A lower bound worked in full for trans-difluorodiazene (FNNF) with its F1–N1–N2–F2 dihedral at 120°, (4e, 4o)

The model geometry is planar C2h, with these bond lengths in Å: N1–F1, N2–F2 1.35; N1–N2 1.22. Angle: F1–N1–N2 107°. Dihedral: F1–N1–N2–F2 180°. From there the two halves turn rigidly about N1–N2, until the dihedral F1–N1–N2–F2 is 120°. H is the Coulomb Hamiltonian of 4 electrons in the 4 natural orbitals of a ¹A CASSCF/cc-pVDZ solution, with 14 inner orbitals (7 a, 7 b) kept full.

Orbitals (C2 labels; main atomic weights):
1 (a): σ(N1–N2); N 2p 91%
2 (a): π(N1–N2); N 2p 96%
3 (b): π*(N1–N2); N 2p 92%
4 (b): σ*(N1–N2); N 2p 64%, N 2s 31%

With E_pq = Σ_σ a†_pσ a_qσ, and leaving out the constant energy of the nuclei and inner orbitals, H = Σ h_pq E_pq + ½ Σ (pq|rs)(E_pq E_rs − δ_qr E_ps). The integrals below, rounded to whole millihartrees (mEh), define this finite model, whose lower bounds say nothing about the continuum. Those not related to them by permutation symmetry are zero.
h₁₁ = −2926, h₂₂ = −2250, h₃₃ = −2016, h₄₄ = −1726, h₁₂ = 15, h₃₄ = 15
(11|11) = 804, (22|22) = 552, (33|33) = 602, (44|44) = 845, (11|22) = 596, (11|33) = 602, (11|44) = 798, (22|33) = 566, (22|44) = 619, (33|44) = 644
(12|12) = 42, (13|13) = 20, (14|14) = 205, (23|23) = 185, (24|24) = 35, (34|34) = 45
(11|12) = 2, (11|34) = −4, (12|22) = −3, (12|33) = −6, (12|34) = 38, (12|44) = 1, (13|14) = −2, (13|23) = −2, (13|24) = 23, (14|23) = 152, (14|24) = 3, (22|34) = −5, (33|34) = −8, (34|44) = −2

Enclose its lowest singlet energy E by a trial state and a certificate short enough to check.

Energy bounds are rounded outwards (lower ones down, upper ones up), and floors on eigenvalues and the certificate's constant are rounded down. Gaps come from the printed energies.

The determinant Φ with occupations |2200⟩ has E₀ = 2h₁₁ + 2h₂₂ + (11|11) + (22|22) + 4(11|22) − 2(12|12) = −6696. These orthogonal functions have its spin:
E₃₂²Φ/2, with coupling to Φ (23|23) = 185, lies −2h₂₂ + 2h₃₃ − (22|22) + (33|33) − 4(11|22) + 4(11|33) + 2(12|12) − 2(13|13) = 586 above it
E₃₂E₄₁Φ, with squared norm 4 and coupling to Φ −2(13|24) + 4(14|23) = 562
E₄₁²Φ/2, with coupling to Φ (14|14) = 205
E₃₁²E₄₂²Φ/4, with coupling to Φ 0
On Φ and these, H − E₀ has the lower triangle [0; 185, 586; 562, 532, 7688; 205, 0, 532, 2547; 0, 205, 562, 185, 3145]. The coefficients 1, −0.24, −0.05, −0.07, 0.03 give E ≤ −6696 − 94.3386/1.0734 ≤ −6783.88. Full CI, which is numerically exact, gives E ≤ −6786.837, so the correlation energy E₀ − E is 90.837 mEh.

On 4 electrons, H is a sum over pairs of K = (h + h′)/3 + v, where h and h′ act on the pair's two electrons and v is their repulsion. A singlet has on average 3 singlet and 3 triplet pairs. Each costs at least K's lowest eigenvalue for its spin (the D condition). The normalized pair 11 has 2×(−2926)/3 + 804 = −1146.7, and 12 has (−2926 − 2250)/3 + 596 ± 42. Here are K's blocks, as rounded lower triangles, each with a floor on its eigenvalues that was proved by exact elimination.
Singlet 11, 12, 22, 33, 34, 44: [−1146.7; 9.9, −1087.3; 42.0, 2.8, −948.0; 20.0, −2.8, 185.0, −742.0; −2.8, 175.0, 0, −4.2, −558.3; 205.0, 4.2, 35.0, 45.0, 4.2, −305.7] ≥ −1200.4
Singlet 13, 14, 23, 24: [−1025.3; −1.0, −547.7; −3.0, 61.0, −671.0; 190.0, 9.0, 0, −671.3] ≥ −1108.1
Triplet 12, 34: [−1171.3; −129.0, −648.3] ≥ −1201.5
Triplet 13, 14, 23, 24: [−1065.3; 3.0, −957.7; 1.0, 15.0, −1041.0; −114.0, 3.0, 0, −741.3] ≥ −1101.6
So E ≥ −3×1200.4 − 3×1201.5 = −7205.7, a gap of 461% of the correlation energy.

Holes give the Q condition. The full shell has the Fock elements F₁₁ = −2926 + 804 + 2×596 − 42 + 2×602 − 20 + 2×798 − 205 = 1603, F₂₂ = −2250 + 552 + 2×596 − 42 + 2×566 − 185 + 2×619 − 35 = 1602, F₃₃ = −2016 + 602 + 2×602 − 20 + 2×566 − 185 + 2×644 − 45 = 1960, F₄₄ = −1726 + 845 + 2×798 − 205 + 2×619 − 35 + 2×644 − 45 = 2956, F₁₂ = 3 and F₃₄ = −11, and the energy tr(h + F) = −797. Its 4 holes have −F for h and the same repulsion, and form 3 singlet and 3 triplet pairs.
Singlet 11, 12, 22, 33, 34, 44: [−264.7; 1.4, −430.3; 42.0, −5.7, −516.0; 20.0, −2.8, 185.0, −704.7; −2.8, 175.0, 0, −6.1, −949.7; 205.0, 4.2, 35.0, 45.0, 2.4, −1125.7] ≥ −1175.6
Singlet 13, 14, 23, 24: [−565.7; −2.3, −516.7; −9.0, 61.0, −436.3; 190.0, 3.0, −1.3, −865.3] ≥ −957.6
Triplet 12, 34: [−514.3; −129.0, −1039.7] ≥ −1069.7
Triplet 13, 14, 23, 24: [−605.7; 1.7, −926.7; −5.0, 15.0, −806.3; −114.0, −3.0, −1.3, −935.3] ≥ −971.1
So E ≥ −797 − 3×1175.6 − 3×1069.7 = −7532.9, a gap of 821%.

Subtracting squares first does better. Let γ_pq = ⟨E_pq⟩ and Γ_pq,rs = Σ_στ ⟨a†_pσ a†_qτ a_sτ a_rσ⟩ = Γ_qp,sr = Γ_rs,pq in a real state, so that ⟨H⟩ = Σ h_pq γ_pq + ½ Σ (pr|qs) Γ_pq,rs. ‖B‖² is ⟨B†B⟩ summed over any spin components, P†_pq = a†_p↑a†_q↓ + a†_q↑a†_p↓ (one term if p = q), T†_pq creates a normalized triplet pair, and σ_pq = a†_p σ a_q with Pauli's matrices.
s₁ = ‖T†₁₄‖² = 3 − 1.5γ₁₁ − 1.5γ₄₄ + 0.5Γ₁₄,₁₄ − 0.5Γ₁₄,₄₁
s₂ = ‖E₁₄ + 0.34E₂₃ + 0.19E₃₂ + 0.11E₄₁‖² = 0.0121γ₁₁ + 0.0361γ₂₂ + 0.1156γ₃₃ + γ₄₄ + 1.0121Γ₁₄,₄₁ + 0.1517Γ₂₃,₃₂ + 0.22Γ₁₁,₄₄ + 0.4548Γ₁₂,₄₃ + 0.7218Γ₁₃,₄₂ + 0.1292Γ₂₂,₃₃
s₃ = ‖σ₁₄ + 0.13σ₂₃ − 0.08σ₃₂ − 0.08σ₄₁‖² = 0.0192γ₁₁ + 0.0192γ₂₂ + 0.0507γ₃₃ + 3γ₄₄ − 2.0128Γ₁₄,₁₄ − 1.0064Γ₁₄,₄₁ − 0.0466Γ₂₃,₂₃ − 0.0233Γ₂₃,₃₂ + 0.48Γ₁₁,₄₄ + 0.3616Γ₁₂,₃₄ + 0.1808Γ₁₂,₄₃ − 0.5456Γ₁₃,₂₄ − 0.2728Γ₁₃,₄₂ + 0.0624Γ₂₂,₃₃
s₄ = ‖E₂₃ − 0.38E₁₄ + 0.2E₃₂ + 0.07E₄₁‖² = 0.0049γ₁₁ + 0.04γ₂₂ + γ₃₃ + 0.1444γ₄₄ + 0.1493Γ₁₄,₄₁ + 1.04Γ₂₃,₃₂ − 0.0532Γ₁₁,₄₄ − 0.012Γ₁₂,₄₃ − 0.732Γ₁₃,₄₂ + 0.4Γ₂₂,₃₃
s₅ = ‖P†₁₁ + 0.18P†₂₂ + 0.09P†₄₄ + 0.06P†₃₃‖² = 1.0441 − γ₁₁ − 0.0324γ₂₂ − 0.0036γ₃₃ − 0.0081γ₄₄ + 0.5Γ₁₁,₁₁ + 0.0162Γ₂₂,₂₂ + 0.0018Γ₃₃,₃₃ + 0.00405Γ₄₄,₄₄ + 0.18Γ₁₁,₂₂ + 0.06Γ₁₁,₃₃ + 0.09Γ₁₁,₄₄ + 0.0108Γ₂₂,₃₃ + 0.0162Γ₂₂,₄₄ + 0.0054Γ₃₃,₄₄
s₆ = ‖E₁₂ + 0.49E₄₃‖² = γ₂₂ + 0.2401γ₃₃ + Γ₁₂,₂₁ + 0.2401Γ₃₄,₄₃ + 0.98Γ₁₃,₂₄
s₇ = ‖σ₁₁ + 0.69σ₂₂ − 0.23σ₁₂‖² = 3γ₁₁ + 1.587γ₂₂ − 1.38γ₁₂ − 3Γ₁₁,₁₁ − 1.4858Γ₁₂,₁₂ − 2.8129Γ₁₂,₂₁ − 1.4283Γ₂₂,₂₂ + 1.38Γ₁₁,₁₂ + 0.9522Γ₁₂,₂₂
s₈ = ‖σ₁₂ + 0.51σ₂₂ − 0.12σ₁₁‖² = 0.0432γ₁₁ + 3.7803γ₂₂ − 0.72γ₁₂ − 0.0432Γ₁₁,₁₁ − 1.8776Γ₁₂,₁₂ − 0.7552Γ₁₂,₂₁ − 0.7803Γ₂₂,₂₂ + 0.72Γ₁₁,₁₂ − 3.06Γ₁₂,₂₂
s₉ = ‖P†₂₂ + 0.24P†₃₃ − 0.2P†₁₁ + 0.05P†₄₄‖² = 1.1001 − 0.04γ₁₁ − γ₂₂ − 0.0576γ₃₃ − 0.0025γ₄₄ + 0.02Γ₁₁,₁₁ + 0.5Γ₂₂,₂₂ + 0.0288Γ₃₃,₃₃ + 0.00125Γ₄₄,₄₄ − 0.2Γ₁₁,₂₂ − 0.048Γ₁₁,₃₃ − 0.01Γ₁₁,₄₄ + 0.24Γ₂₂,₃₃ + 0.05Γ₂₂,₄₄ + 0.012Γ₃₃,₄₄
s₁₀ = ‖E₁₃ + 0.99E₂₄‖² = γ₃₃ + 0.9801γ₄₄ + Γ₁₃,₃₁ + 0.9801Γ₂₄,₄₂ + 1.98Γ₁₄,₃₂

In ⟨H⟩ − 130.7s₁ − 603s₂ − 83s₃ − 145s₄ − 270s₅ − 126.1s₆ − 15.2s₇ − s₈ − 46s₉ − 62s₁₀, these coefficients change:
constant: −3×130.7 − 1.0441×270 − 1.1001×46 ≥ −724.62
γ₁₁: −2926 + 1.5×130.7 − 0.0121×603 − 0.0192×83 − 0.0049×145 + 270 − 3×15.2 − 0.0432×1 + 0.04×46 ≈ −2513.35
γ₂₂: −2250 − 0.0361×603 − 0.0192×83 − 0.04×145 + 0.0324×270 − 126.1 − 1.587×15.2 − 3.7803×1 + 46 ≈ −2378.42
γ₃₃: −2016 − 0.1156×603 − 0.0507×83 − 145 + 0.0036×270 − 0.2401×126.1 + 0.0576×46 − 62 ≈ −2323.57
γ₄₄: −1726 + 1.5×130.7 − 603 − 3×83 − 0.1444×145 + 0.0081×270 + 0.0025×46 − 0.9801×62 ≈ −2461.35
γ₁₂: 30 + 1.38×15.2 + 0.72×1 ≈ 51.7
Γ₁₁,₁₁: 402 − 0.5×270 + 3×15.2 + 0.0432×1 − 0.02×46 ≈ 311.72
Γ₁₂,₁₂: 596 + 1.4858×15.2 + 1.8776×1 ≈ 620.46
Γ₁₂,₂₁: 42 − 126.1 + 2.8129×15.2 + 0.7552×1 ≈ −40.59
Γ₁₃,₃₁: 20 − 62 = −42
Γ₁₄,₁₄: 798 − 0.5×130.7 + 2.0128×83 ≈ 899.71
Γ₁₄,₄₁: 205 + 0.5×130.7 − 1.0121×603 + 1.0064×83 − 0.1493×145 ≈ −278.06
Γ₂₂,₂₂: 276 − 0.0162×270 + 1.4283×15.2 + 0.7803×1 − 0.5×46 ≈ 271.12
Γ₂₃,₂₃: 566 + 0.0466×83 ≈ 569.87
Γ₂₃,₃₂: 185 − 0.1517×603 + 0.0233×83 − 1.04×145 ≈ −55.34
Γ₂₄,₄₂: 35 − 0.9801×62 ≈ −25.77
Γ₃₃,₃₃: 301 − 0.0018×270 − 0.0288×46 ≈ 299.19
Γ₃₄,₄₃: 45 − 0.2401×126.1 ≈ 14.72
Γ₄₄,₄₄: 422.5 − 0.00405×270 − 0.00125×46 ≈ 421.35
Γ₁₁,₁₂: 4 − 1.38×15.2 − 0.72×1 ≈ −17.7
Γ₁₁,₂₂: 42 − 0.18×270 + 0.2×46 = 2.6
Γ₁₁,₃₃: 20 − 0.06×270 + 0.048×46 ≈ 6.01
Γ₁₁,₄₄: 205 − 0.22×603 − 0.48×83 + 0.0532×145 − 0.09×270 + 0.01×46 ≈ 16.37
Γ₁₂,₂₂: −6 − 0.9522×15.2 + 3.06×1 ≈ −17.41
Γ₁₂,₃₄: 46 − 0.3616×83 ≈ 15.99
Γ₁₂,₄₃: 304 − 0.4548×603 − 0.1808×83 + 0.012×145 ≈ 16.49
Γ₁₃,₂₄: 76 + 0.5456×83 − 0.98×126.1 ≈ −2.29
Γ₁₃,₄₂: 304 − 0.7218×603 + 0.2728×83 + 0.732×145 ≈ −2.46
Γ₁₄,₃₂: 46 − 1.98×62 = −76.76
Γ₂₂,₃₃: 185 − 0.1292×603 − 0.0624×83 − 0.4×145 − 0.0108×270 − 0.24×46 ≈ 29.96
Γ₂₂,₄₄: 35 − 0.0162×270 − 0.05×46 ≈ 28.33
Γ₃₃,₄₄: 45 − 0.0054×270 − 0.012×46 = 42.99
Sharing each, unrounded, among its equal moments gives new integrals, and a new K.
Singlet 11, 12, 22, 33, 34, 44: [−1052.12; −0.33, −1050.72; 2.60, −0.13, −1043.38; 6.01, −2.83, 29.96, −950.67; −2.83, 16.24, 0, −4.24, −936.25; 16.37, 4.24, 28.33, 42.99, 4.24, −798.20] ≥ −1053.39
Singlet 13, 14, 23, 24: [−1052.31; −1.00, −1036.59; 0.62, −0.38, −1052.80; −2.38, 12.62, 0, −1020.02] ≥ −1053.29
Triplet 12, 34: [−969.54; −0.25, −965.70] ≥ −969.56
Triplet 13, 14, 23, 24: [−968.31; 3.00, −480.46; 4.62, 76.38, −942.12; 0.08, 6.62, 0, −968.49] ≥ −969.56
So E ≥ −724.62 − 3×1053.39 − 3×969.56 = −6793.47, a gap of 7.3%, and with the short trial state −6793.47 ≤ E ≤ −6783.88.

What each square buys, with the weights optimized afresh each time:
square | E ≥ with those up to it | E ≥ with all but it
s₁ | −7060 | −6855.2
s₂ | −6913.2 | −6999
s₃ | −6891.9 | −6816.1
s₄ | −6880.5 | −6811.8
s₅ | −6874.5 | −6868.7
s₆ | −6823.0 | −6874.5
s₇ | −6805.1 | −6814.6
s₈ | −6802.4 | −6796.8
s₉ | −6800.5 | −6801.7
s₁₀ | −6793.0 | −6800.5

A semidefinite program over all squares of aa, a†a† and a†a (DQG) certifies −6789.56 (a gap of 3.0%, in 0.02 s). Adding T1 and T2′, the sums of two squares of cubic operators whose three-electron terms cancel, gives −6786.875 (a gap of 0.042%, in 0.05 s).